Building the Kantorovich potential of three electrons on 7 sites of a Lieb lattice

A finite lattice model has three electrons, at most one per site. The sites are A (1,0), B (1,1), C (0,2), D (1,2), E (2,2), F (3,2), G (1,4). The Coulomb pair energy 120/r is rounded to w = 120, 85, 60, 54, 42, 40, 30 at squared distances r² = 1, 2, 4, 5, 8, 9, 16. The mean occupations are ρ = A 0.3, B 0.5, C 0.4, D 0.7, E 0.6, F 0.3, G 0.2. A plan is a mixture of configurations (lists of occupied sites) with these means, and V is the least mean repulsion of any plan. No quantum state with these occupations has less.

The pair energies are
    B  C   D   E   F  G
A 120 54  60  54  42 30
B     85 120  85  54 40
C        120  60  40 54
D            120  60 60
E                120 54
F                    42

Given any potential u on the sites, call a configuration's repulsion minus its sum of u its net energy. If c is the lowest of the 35 net energies, averaging gives V ≥ c + Σ u_i ρ_i. Start from the Hartree potential Σ_{j≠i} w_ij ρ_j, rounded: u = A 175, B 229, C 202, D 228, E 214, F 178, G 138. The lowest is BCF, with c = 179 − 229 − 202 − 178 = −430, so V ≥ −430 + 616.8 = 186.8.

If every lowest configuration has at most k electrons in a set S, but ρ(S) > k, raising u on S by δ gains δ(ρ(S) − k), until a fuller configuration ties. Each step scans many sets for an S with a large gain. It lists the configurations that are lowest, then one that ties with them soonest and its present net energy.
1. S = BDEG has ρ = 2 but gets 1 from BCF. BEG has 3 there, at 179 − 229 − 214 − 138 = −402, so δ = 28/2 = 14. Now u = (175, 243, 202, 242, 228, 178, 152), c = −444, V ≥ 200.8.
2. S = DE has ρ = 1.3 but gets at most 1 from BCF, BEG. ADE has 2 there, at 234 − 175 − 242 − 228 = −411, so δ = 33. Now u = (175, 243, 202, 275, 261, 178, 152), c = −477, V ≥ 210.7.
3. S = CDG has ρ = 1.3 but gets 1 from ADE, BEG. DEG has 2 there, at 234 − 275 − 261 − 152 = −454, so δ = 23. Now u = (175, 243, 225, 298, 261, 178, 175), c = −500, V ≥ 217.6.
4. S = F has ρ = 0.3 but gets none from ADE, BEG, DEG. ADF has 1 there, at 162 − 175 − 298 − 178 = −489, so δ = 11. Now u = (175, 243, 225, 298, 261, 189, 175), c = −500, V ≥ 220.9.
5. S = BD has ρ = 1.2 but gets 1 from ADE, ADF, BEG, DEG, DFG. BDF has 2 there, at 234 − 243 − 298 − 189 = −496, so δ = 4. Now u = (175, 247, 225, 302, 261, 189, 175), c = −504, V ≥ 221.7.
6. S = CD has ρ = 1.1 but gets at most 1 from ADE, ADF, BDF, BDG, BEG, DEG, DFG. CDF has 2 there, at 220 − 225 − 302 − 189 = −496, so δ = 8. Now u = (175, 247, 233, 310, 261, 189, 175), c = −512, V ≥ 222.5.
7. S = ABCEFG has ρ = 2.3 but gets 2 from ADE, ADF, BDF, BDG, CDF, DEG, DFG. BCE has 3 there, at 230 − 247 − 233 − 261 = −511, so δ = 1. Now u = (176, 248, 234, 310, 262, 190, 176), c = −514, V ≥ 222.8.

The lowest configurations can now be mixed into ρ, and such a plan attains the bound:
probability | configuration | repulsion | sum of u
0.3 | BCE | 85 + 85 + 60 = 230 | 744
0.2 | ADE | 60 + 54 + 120 = 234 | 748
0.1 | ADF | 60 + 42 + 60 = 162 | 676
0.1 | BDF | 120 + 54 + 60 = 234 | 748
0.1 | BDG | 120 + 40 + 60 = 220 | 734
0.1 | CDF | 120 + 40 + 60 = 220 | 734
0.1 | DEG | 120 + 60 + 54 = 234 | 748
Hence V = 0.3·230 + 0.2·234 + 0.1·162 + 0.1·234 + 0.1·220 + 0.1·220 + 0.1·234 = 222.8, which is 85.3 below the mean field, Σ_{i<j} w_ij ρ_i ρ_j = 308.1. Relative to that 85.3, the gap was 42% initially, 14% after step 2, 2.2% after step 4 and 0.35% after step 6.

An error in the potential leaves the bound valid, at this price:
change | a lowest configuration | change in c | change in Σ u_i ρ_i | loss
u_D + 5 | ADE | −5 | 3.5 | 1.5
u_D − 5 | BCE | 0 | −3.5 | 3.5
u_E + 5 | ADE | −5 | 3 | 2
u_E − 5 | ADF | 0 | −3 | 3
u_B + 5 | BCE | −5 | 2.5 | 2.5
u_B − 5 | ADE | 0 | −2.5 | 2.5
u_C + 5 | BCE | −5 | 2 | 3
u_C − 5 | ADE | 0 | −2 | 2